Certified bond orders and charges of a 10-site piece of the triangular lattice in the Hubbard model

The sites, with one orbital each, lie on a triangular grid:

   1   2
 3   4   5   6
       7       8
     9  10

The 14 nearest-neighbour bonds are 1–2, 3–4–5–6, 9–10, 1–3, 1–4, 2–4, 2–5, 4–7, 5–7, 6–8, 7–9 and 7–10. The Hamiltonian is H = −t Σ hᵢⱼ + U Σ nᵢ↑nᵢ↓, where hᵢⱼ = Σσ (c†ᵢσ cⱼσ + h.c.) hops along a bond. Here t = 1 and U = 8, so energies are in units of t.

Consider the lowest state of this finite lattice model with eight electrons and total spin S = Sᶻ = 0, or the equal mixture if there are several. We bound its expectation values of 12 local operators X, such as h₉,₁₀, n₈, n₈↑n₈↓ and S₆·S₈. A bond's order is ⟨hᵢⱼ⟩/2.

Bounds are rounded outwards (lower ones down, upper ones up, after a tiny safety margin that can shift even round values). Ratios and percentages come from the printed numbers.

The one-electron levels are −3.378, −1.927, −1.341, −0.492, 0.181, 0.796, 1, 1.329, 1.755 and 2.079, so eight free electrons close a shell below a gap of 0.673. Site by site, the frontier orbitals are (0.29, −0.31, 0.49, −0.04, −0.39, 0.26, −0.10, 0.52, 0.19, 0.19) at −0.492 and (0.33, 0.61, −0.42, −0.25, −0.19, −0.03, −0.29, 0.19, 0.25, 0.25) at 0.181. A Lanczos vector of spin 0 over 44,100 determinants shows that the lowest singlet has ⟨H⟩ ≤ −8.1216, against −6.0940 for the best determinant found, a correlation energy of 2.0276. So that singlet's ⟨X⟩ lies between the least and greatest values over all moments that obey its ceiling on ⟨H⟩, make ⟨A†B⟩ a positive semidefinite matrix, and have ⟨A†Z⟩ = 0 for Z = Σnᵢ − 8 and the total Sᶻ and S⁺. They are also invariant under spin rotations and the symmetry (9↔10). A and B run over 1, cᵢσ, nᵢ, nᵢ↑nᵢ↓, cᵢ↑cᵢ↓ and the spins Sᵢ and the families below, together with adjoints, spin-rotated images and i ↔ j.

level | added | moments | ⟨H⟩ ≥ | room under the ceiling | room/correlation energy | seconds for all X
1 | nᵢ↓cᵢ↑ on the 10 sites | 386 | −9.3712 | 1.2496 | 62% | 2.6
2 | Sᶻᵢcⱼ↑ + S⁻ᵢcⱼ↓ on the 14 bonds | 980 | −8.5586 | 0.4370 | 22% | 17
3 | Sᶻᵢcₖ↑ + S⁻ᵢcₖ↓ on the 14 pairs i, k two bonds apart | 1954 | −8.4023 | 0.2807 | 14% | 92
4 | stationarity conditions, ⟨[H, A†B]⟩ = 0, true of any eigenstate, for A and B of the form cᵢ↑ or nᵢ↓cᵢ↑ | 2059 | −8.4002 | 0.2786 | 14% | 120

Each end of each interval on ⟨X⟩ has its own verified certificate.

X | free electrons | level 1 | level 2 | level 3 | level 4 | symmetry-averaged trial state
h₁₂ | 0.467 | [−0.68, 1.68] | [−0.23, 1.26] | [−0.132, 1.134] | [−0.076, 1.080] | 0.370
h₁₃ | 1.526 | [−0.64, 1.75] | [0.03, 1.44] | [0.182, 1.351] | [0.228, 1.292] | 0.900
h₁₄ | 1.003 | [−0.60, 1.60] | [0.02, 1.33] | [0.162, 1.235] | [0.216, 1.163] | 0.785
h₂₄ | 1.004 | [−0.63, 1.61] | [−0.04, 1.32] | [0.093, 1.250] | [0.145, 1.170] | 0.900
h₉,₁₀ | 1.402 | [−0.63, 1.81] | [0.21, 1.49] | [0.428, 1.404] | [0.454, 1.343] | 1.062
h₉,₁₀ − h₁₂ | 0.935 | [−1.75, 2.03] | [−0.64, 1.40] | [−0.360, 1.287] | [−0.292, 1.209] | 0.692
n₄ | 0.636 | [0.17, 1.22] | [0.34, 0.98] | [0.409, 0.924] | [0.495, 0.870] | 0.649
n₈ | 1.010 | [0.13, 1.24] | [0.58, 1.12] | [0.692, 1.084] | [0.713, 1.034] | 0.980
n₅↑n₅↓ | 0.234 | [−0.01, 0.27] | [−0.001, 0.154] | [0.000, 0.128] | [0.006, 0.091] | 0.039
n₈↑n₈↓ | 0.255 | [−0.01, 0.25] | [−0.001, 0.132] | [−0.001, 0.104] | [0.002, 0.068] | 0.023
S₄·S₇ | −0.026 | [−0.72, 0.72] | [−0.38, 0.15] | [−0.291, 0.115] | [−0.282, 0.112] | −0.033
S₆·S₈ | −0.305 | [−0.76, 0.76] | [−0.75, 0.24] | [−0.731, 0.078] | [−0.703, 0.073] | −0.622

Level 1 proves that the interaction lowers ⟨n₈↑n₈↓⟩. No level proves that ⟨h₉,₁₀⟩ > ⟨h₁₂⟩ or that the interaction lowers ⟨S₆·S₈⟩, as in the trial state. Subtracting level 4's intervals of h₉,₁₀ and h₁₂ would give [−0.626, 1.419], 1.36 times as wide as bounding the difference itself. Stationarity narrows the intervals by 3% for S₄·S₇ up to 37% for n₈↑n₈↓.

A worse trial state raises the ceiling. At level 3 the interval for h₁₂ then grows like this:

ceiling raised by | room | interval | width/√room
0 | 0.2807 | [−0.132, 1.134] | 2.4
0.3 | 0.5807 | [−0.411, 1.329] | 2.3
0.8 | 1.0807 | [−0.712, 1.540] | 2.2
4 | 4.2807 | [−1.622, 2.001] | 1.8

From the first row to the third, the width goes as the room to the power 0.43.